Valence bonds for a Heisenberg magnet on a graph of six sites and eight bonds

Site i has spin sᵢ and spin vector Sᵢ (ħ = 1). Enclose the lowest level E₀ of total spin 0, for
  (a) H = S₁·S₂ + S₂·S₃ + S₂·S₄ + 4S₃·S₄ + S₃·S₅ + S₃·S₆ + S₄·S₅ + S₄·S₆, with all spins 1/2
  (b) H = S₁·S₂ + 3S₂·S₃ + 3S₂·S₄ + 2S₃·S₄ + 2S₃·S₅ + 2S₃·S₆ + 2S₄·S₅ + 2S₄·S₆, with all spins 1/2
  (c) H = 2S₁·S₂ + S₂·S₃ + 4S₂·S₄ + S₃·S₄ + 2S₃·S₅ + S₃·S₆ + S₄·S₅ + 2S₄·S₆, with all spins 1/2

Bounds, including those on percentages, are rounded outwards (lower ones down, upper ones up). Percentages come from the rounded numbers as printed.

(a) Let (i j) be the singlet ↑ᵢ↓ⱼ − ↓ᵢ↑ⱼ. A basis is a = (1 2)(3 4)(5 6), b = (1 6)(2 3)(4 5), c = (1 2)(3 6)(4 5), d = (1 4)(2 3)(5 6), e = (1 6)(2 5)(3 4). The operator Tᵢⱼ = ½ − 2Sᵢ·Sⱼ is 1 minus the swap, and crossed bonds reduce by (1 3)(2 4) = (1 2)(3 4) + (1 4)(2 3). It turns a, b, c, d, e into
  T₁₂: 2a, −c, 2c, −a, −a
  T₂₃: −d, 2b, −b, 2d, −b
  T₂₄: a + d, b + e, −a − b − d − e, a + d, b + e
  T₃₄: 2a, −e, −a, −a, 2e
  T₃₅: a + c, b + e, a + c, −a − b − c − e, b + e
  T₃₆: −c, −c, 2c, a + b + c + d + e, a + b + c + d + e
  T₄₅: −c, 2b, 2c, −b, −b
  T₄₆: a + c, b + d, a + c, b + d, −a − b − c − d
Here H = 11/4 + K/2 with K = −T₁₂ − T₂₃ − T₂₄ − 4T₃₄ − T₃₅ − T₃₆ − T₄₅ − T₄₆, and
  Ka = −13a
  Kb = −7b + 2c − d + 2e
  Kc = 3a + 2b − 8c + d + e
  Kd = 4a − 5d
  Ke = a − 11e

The characteristic polynomial is x⁵ + 44x⁴ + 750x³ + 6168x² + 24401x + 37180 = (x + 5)(x + 11)(x + 13)(x² + 15x + 52). The factor x² + 15x + 52 first vanishes at −15/2 − √17/2 ≈ −9.56. The lowest root is −13. Hence E₀ = −15/4 = −3.75. The best single pairing, (1 2)(3 4)(5 6), has −15/4, and is exact.

(b) Here H = 17/4 + K/2 with K = −T₁₂ − 3T₂₃ − 3T₂₄ − 2T₃₄ − 2T₃₅ − 2T₃₆ − 2T₄₅ − 2T₄₆, and
  Ka = −13a
  Kb = −17b + 3c − 2d − 3e
  Kc = a + 6b − 14c + 3d + 3e
  Kd = −13d
  Ke = a − 11e

The characteristic polynomial is x⁵ + 68x⁴ + 1822x³ + 24104x² + 157729x + 408980 = (x + 11)²(x + 13)²(x + 20). The lowest root is −20. Hence E₀ = −23/4 = −5.75. The best single pairing, (1 2)(3 5)(4 6), has −15/4, so resonance supplies about 35% of E₀. An eigenvector is 2b − c + d + e.

(c) Here H = 7/2 + K/2 with K = −2T₁₂ − T₂₃ − 4T₂₄ − T₃₄ − 2T₃₅ − T₃₆ − T₄₅ − 2T₄₆, and
  Ka = −14a − 2c − 3d
  Kb = −12b + 3c − 2d − 5e
  Kc = a + 5b − 12c + 4d + 4e
  Kd = c − 9d + e
  Ke = 3a − 3b + c + d − 9e

The characteristic polynomial is x⁵ + 56x⁴ + 1208x³ + 12564x² + 63096x + 122560 = (x + 8)(x + 10)(x³ + 38x² + 444x + 1532). At x = −18.37 − u, x³ + 38x² + 444x + 1532 is −(u³ + 17.11u² + 60.2507u + 0.00105…), which has no zero for u ≥ 0, and at x = −18.36 it has the other sign, about 0.60. The factor x + 10 vanishes at −10 and x + 8 vanishes at −8. So the lowest root lies between −18.37 and −18.36. Hence −5.685 ≤ E₀ ≤ −5.68. The best single pairing, (1 6)(2 4)(3 5), has −9/2, so resonance supplies between 20% and 21% of E₀.